The monomer–dimer gas on a three-dimensional net with coordination 4 and 6

The infinite net has sites A, B, C and D in each cell (r₁,r₂,r₃). The bonds are A–A(0,0,1), A–C, A–C(0,−1,0), A–D(−1,0,0), A–D(−1,−1,0), B–C, B–C(0,−1,0), B–D, B–D(0,−1,0), C–C(0,0,1) and their translates, where a bare letter means cell 0. Dimers cover bonds, no two sharing a site, with activity z = 1/2. Bound the pressure p = lim (ln Z)/N per site.

Bounds are rounded outwards (lower ones down, upper ones up). Gaps and percentages come from the printed numbers.

By Heilmann–Lieb the matching polynomial's roots are real, with squares x ≤ 4(6 − 1) = 20. So p is the mean of g(x) = ½ ln(1 + (1/2)x), whose derivatives alternate in sign. By Godsil, ⟨xᵏ⟩ counts closed walks of length 2k on the tree of self-avoiding paths.

From A or C, the paths of 1, 2, … steps number 6, 26, 106, 422, 1710, and the closed walks of 2, 4, … steps 6, 6² + 4×5 + 2×3 = 62, 6³ + 2×6×26 + 4×5² + 2×3² + 106 = 752, then 9874 and 136008.
From B or D, the paths of 1, 2, … steps number 4, 16, 72, 300, 1220, and the closed walks of 2, 4, … steps 4, 4² + 2×5 + 2×3 = 32, 4³ + 2×4×16 + 2×5² + 2×3² + 72 = 332, then 3956 and 51212.
With six rings of 4 bonds per cell, the mean first departs from that on the tree of all non-reversing paths at k = 4: 6927 − 8×6/4 = 6915.

For k = 0, 1, …, the moments mₖ = ⟨xᵏ⟩ begin 1, 5, 47, 542, 6915, 93610, 1316912, 19029232. The means of (20 − x)xᵏ begin 15, 53, 398, 3925, 44690, 555288.

A Gauss, Radau or Lobatto rule replaces the spectrum by a few weighted nodes with the same moments up to order K, fixing none, one or both ends of x's range as nodes. The others are the roots of a polynomial that is orthogonal under the weight which vanishes at those ends. The rule integrates a Hermite interpolant of g, whose remainder has one sign, so rules with a node at 0 give lower bounds and the others upper bounds.
K = 1: Lobatto gives (3/4) g(0) + (1/4) g(20), so p ≥ 0.299.
   Gauss gives g(5), so p ≤ 0.627.
K = 2: Radau gives (22/47) g(0) + (25/47) g(47/5), so p ≥ 0.462.
   Radau gives (225/247) g(53/15) + (22/247) g(20) ≈ 0.464 + 0.107, so p ≤ 0.571.
K = 3: Lobatto gives 0.39711 g(0) + 0.56505 g(398/53) + 0.037840 g(20) ≈ 0 + 0.440 + 0.045, so p ≥ 0.485.
   Gauss, from the roots of 22x² − 307x + 501, gives 0.6942 g(1.887) + 0.3058 g(12.07) ≈ 0.231 + 0.298, so p ≤ 0.529.
K = 4: Radau, from the roots of 501x² − 9101x + 31241, gives 0.29714 g(0) + 0.50562 g(4.595) + 0.19724 g(13.57) ≈ 0 + 0.302 + 0.202, so p ≥ 0.504.
   Radau, from the roots of 3161x² − 37781x + 49621, gives 0.6268 g(1.502) + 0.35654 g(10.45) + 0.016624 g(20) ≈ 0.176 + 0.326 + 0.020, so p ≤ 0.522.
K = 5: Lobatto, from the roots of 49621x² − 806420x + 2380995, gives 0.2672 g(0) + 0.48537 g(3.878) + 0.24008 g(12.37) + 0.0073580 g(20) ≈ 0 + 0.2616 + 0.2367 + 0.0088, so p ≥ 0.5071.
   Gauss, from the roots of 9283x³ − 208057x² + 1129022x − 897817, gives 0.5009 g(0.9567) + 0.360956 g(6.98714) + 0.13814 g(14.469) ≈ 0.09791 + 0.27119 + 0.14562, so p ≤ 0.5148.
K = 6: Radau, from the roots of 897817x³ − 23859817x² + 177085752x − 319882817, gives 0.21648 g(0) + 0.41724 g(2.671) + 0.26315 g(8.876) + 0.10313 g(15.03) ≈ 0 + 0.1770 + 0.2228 + 0.1104, so p ≥ 0.5102.
   Radau, from the roots of 12723823x³ − 261594903x² + 1265667688x − 860441423, gives 0.46151 g(0.81014) + 0.36423 g(6.1282) + 0.17105 g(13.621) + 0.0032051 g(20) ≈ 0.0785 + 0.2554 + 0.1758 + 0.0038, so p ≤ 0.5135.

Gaps are relative to the last row's midpoint, p ≈ 0.512, and some odd K are skipped.
K | p ≥ | p ≤ | gap/p
6 | 0.5102 | 0.5135 | 0.64%
7 | 0.5107 | 0.5123 | 0.31%
8 | 0.51132 | 0.51200 | 0.13%
10 | 0.51155 | 0.51170 | 0.029%
12 | 0.511601 | 0.511633 | 0.0063%
These rules and 12 exact moments took 2 s. The Mayer series begins 5/4 − 47/16 + 271/24 − 6915/128 ≈ −44.42, with growing terms. At K = 8, knowing only x ≤ 40 gives p ≤ 0.51212, and having no ceiling p ≤ 0.51224, which multiply the gap by 1.2 and 1.4.

The covered share of the sites is ρ = ⟨zx/(1 + zx)⟩. Its derivatives in x alternate too, and the rules without the top node are Padé approximants. These are the first few.
ρ ≤ 5z/(1 + 5z) ≤ 0.7143
ρ ≥ 25z/(5 + 47z) ≥ 0.4385
ρ ≤ (110z + 501z²)/(22 + 307z + 501z²) ≤ 0.5994
ρ ≥ (2505z + 21958z²)/(501 + 9101z + 31241z²) ≥ 0.5241
ρ ≤ (46415z + 603984z² + 897817z³)/(9283 + 208057z + 1129022z² + 897817z³) ≤ 0.5641
K = 12 gives 0.55108 ≤ ρ ≤ 0.55136. The Bethe approximation, which ignores rings, gives p ≈ 0.51124, and that lies 0.071% of p below the lower bound.